Four-photon Rabi model with a Stark term and a Kerr term: which of two sectors lies lower

A doublet (σz = ±1, σ₊ = σ₋† = |↑⟩⟨↓|) couples to an untruncated oscillator a. In units of a's quantum,
H = a†a + 0.5σz − 0.1σz a†a + 0.1a†²a² + 0.01(a⁴ + a†⁴)(σ₊ + σ₋).
E₁ is the lowest energy among the states that H connects to |0,↓⟩ (no quanta), and E₂ the same for |0,↑⟩. Enclose E₂ − E₁.

Bounds are rounded outwards (lower ones down, upper ones up), and pivots are rounded down. Gaps come from the printed numbers.

First sector. a⁴σ₊ annihilates |0,↓⟩, and a†⁴σ₊ and a†⁴σ₋ alternately generate |0,↓⟩, |4,↑⟩, |8,↓⟩, |12,↑⟩, |16,↓⟩, …. In this chain d(n) = ⟨n|H|n⟩ and β(n) = ⟨n−1|H|n⟩², counting sites from 0.
|8j,↓⟩: d(2j) = 8j − 0.5 + 0.1(8j) + 0.1(8j)(8j−1) = 6.4j² + 8j − 0.5, β(2j) = 0.0001(8j)(8j−1)(8j−2)(8j−3).
|8j+4,↑⟩: d(2j+1) = (8j+4) + 0.5 − 0.1(8j+4) + 0.1(8j+4)(8j+3) = 6.4j² + 12.8j + 5.3, β(2j+1) = 0.0001(8j+4)(8j+3)(8j+2)(8j+1).
Thus d = −0.5, 5.3, 13.9, 24.5, 41.1, 56.5, 81.1, 101.3, … and β = 0, 0.0024, 0.168, 1.188, 4.368, 11.628, 25.5024, 49.14, ….

Second sector. a⁴σ₋ annihilates |0,↑⟩, and a†⁴σ₋ and a†⁴σ₊ alternately generate |0,↑⟩, |4,↓⟩, |8,↑⟩, |12,↓⟩, |16,↑⟩, ….
|8j,↑⟩: d(2j) = 8j + 0.5 − 0.1(8j) + 0.1(8j)(8j−1) = 6.4j² + 6.4j + 0.5, β(2j) = 0.0001(8j)(8j−1)(8j−2)(8j−3).
|8j+4,↓⟩: d(2j+1) = (8j+4) − 0.5 + 0.1(8j+4) + 0.1(8j+4)(8j+3) = 6.4j² + 14.4j + 5.1, β(2j+1) = 0.0001(8j+4)(8j+3)(8j+2)(8j+1).
Thus d = 0.5, 5.1, 13.3, 25.9, 38.9, 59.5, 77.3, 105.9, … and β = 0, 0.0024, 0.168, 1.188, 4.368, 11.628, 25.5024, 49.14, ….

In the first sector, ψ = (100, −1) has Σψ² = 10001 and Σdψ² = −5000 + 5.3 = −4994.7, and the links subtract 2(100√0.0024) ≥ 9, so ⟨H⟩ ≤ (−4994.7 − 9)/10001 ≤ −0.5. For any weight q > 0, a link can lower the energy by at most qψ(n)² + (β/q)ψ(n−1)², by a completed square. So H ≥ diag R, with R(n) = d(n) − q(n) − β(n+1)/q(n+1) and q(0) = 0. In the second sector, q(2j) = 0.08(8j)(8j−1) and q(2j+1) = 0.08(8j+4)(8j+3) give
R(2j) = 6.4j² + 6.4j + 0.5 − 0.08(8j)(8j−1) − 0.00125(8j+2)(8j+1) = 1.2j² + 7.01j + 0.4975,
R(2j+1) = 6.4j² + 14.4j + 5.1 − 0.08(8j+4)(8j+3) − 0.00125(8j+6)(8j+5) = 1.2j² + 9.81j + 4.1025.
Beyond site 3, R(n) ≥ R(4) = 19.3175 ≥ x = 0.498, so there the pivots of H − x, eliminated inwards by p(n) = d(n) − x − β(n+1)/p(n+1), are at least q(n). From q(4) = 19.2, rounding down:
p(3): 25.402 − 4.368/19.2 → 25.174
p(2): 12.802 − 1.188/25.174 → 12.754
p(1): 4.602 − 0.168/12.754 → 4.588
p(0): 0.002 − 0.0024/4.588 → 0.001
All are positive, so E₂ ≥ 0.498 > −0.5 ≥ E₁.

Conversely, for E₂, ψ = (50, −1) has Σψ² = 2501 and Σdψ² = 1250 + 5.1 = 1255.1, and the links subtract 2(50√0.0024) ≥ 4.8, so ⟨H⟩ ≤ (1255.1 − 4.8)/2501 ≤ 0.5. For E₁, q(2j) = 0.08(8j)(8j−1) and q(2j+1) = 0.08(8j+4)(8j+3) give
R(2j) = 6.4j² + 8j − 0.5 − 0.08(8j)(8j−1) − 0.00125(8j+2)(8j+1) = 1.2j² + 8.61j − 0.5025,
R(2j+1) = 6.4j² + 12.8j + 5.3 − 0.08(8j+4)(8j+3) − 0.00125(8j+6)(8j+5) = 1.2j² + 8.21j + 4.3025.
Beyond site 3, R(n) ≥ R(4) = 21.5175 ≥ x = −0.502, and from q(4) = 19.2:
p(3): 25.002 − 4.368/19.2 → 24.774
p(2): 14.402 − 1.188/24.774 → 14.354
p(1): 5.802 − 0.168/14.354 → 5.79
p(0): 0.002 − 0.0024/5.79 → 0.001
Hence 0.998 ≤ E₂ − E₁ ≤ 0.5 + 0.502 = 1.002.

With more digits, and the two gaps' sum relative to the splitting of about 1.00:
last site kept | E₁ | E₂ | both gaps/splitting | decided | time
1 | [−0.5004165, −0.5004137] | [0.4994740, 0.4994784] | 7.2e-6 | yes | 10 ms
2 | [−0.5004146040, −0.5004145974] | [0.499476814, 0.499476828] | 2.1e-8 | yes | 10 ms
3 | [−0.5004146002, −0.5004146001] | [0.4994768221, 0.4994768222] | 2.0e-10 | yes | 10 ms
So 0.9998914222 ≤ E₂ − E₁ ≤ 0.9998914224 from the last row, against 1 without the coupling. The last row's upper states have ⟨a†a⟩ ≈ 2.87e-4 and ⟨σz⟩ ≈ −1.000, against ⟨a†a⟩ ≈ 4.57e-4 and ⟨σz⟩ ≈ 1.000 (uncertified).

With the couplings scaled by λ:
λ | E₂ − E₁
0.25 | [0.99999, 1.00000]
0.5 | [0.99997, 0.99998]
0.75 | [0.99993, 0.99994]
1 | [0.99989, 0.99990]
1.25 | [0.99982, 0.99983]
1.5 | [0.99975, 0.99976]
2 | [0.99955, 0.99956]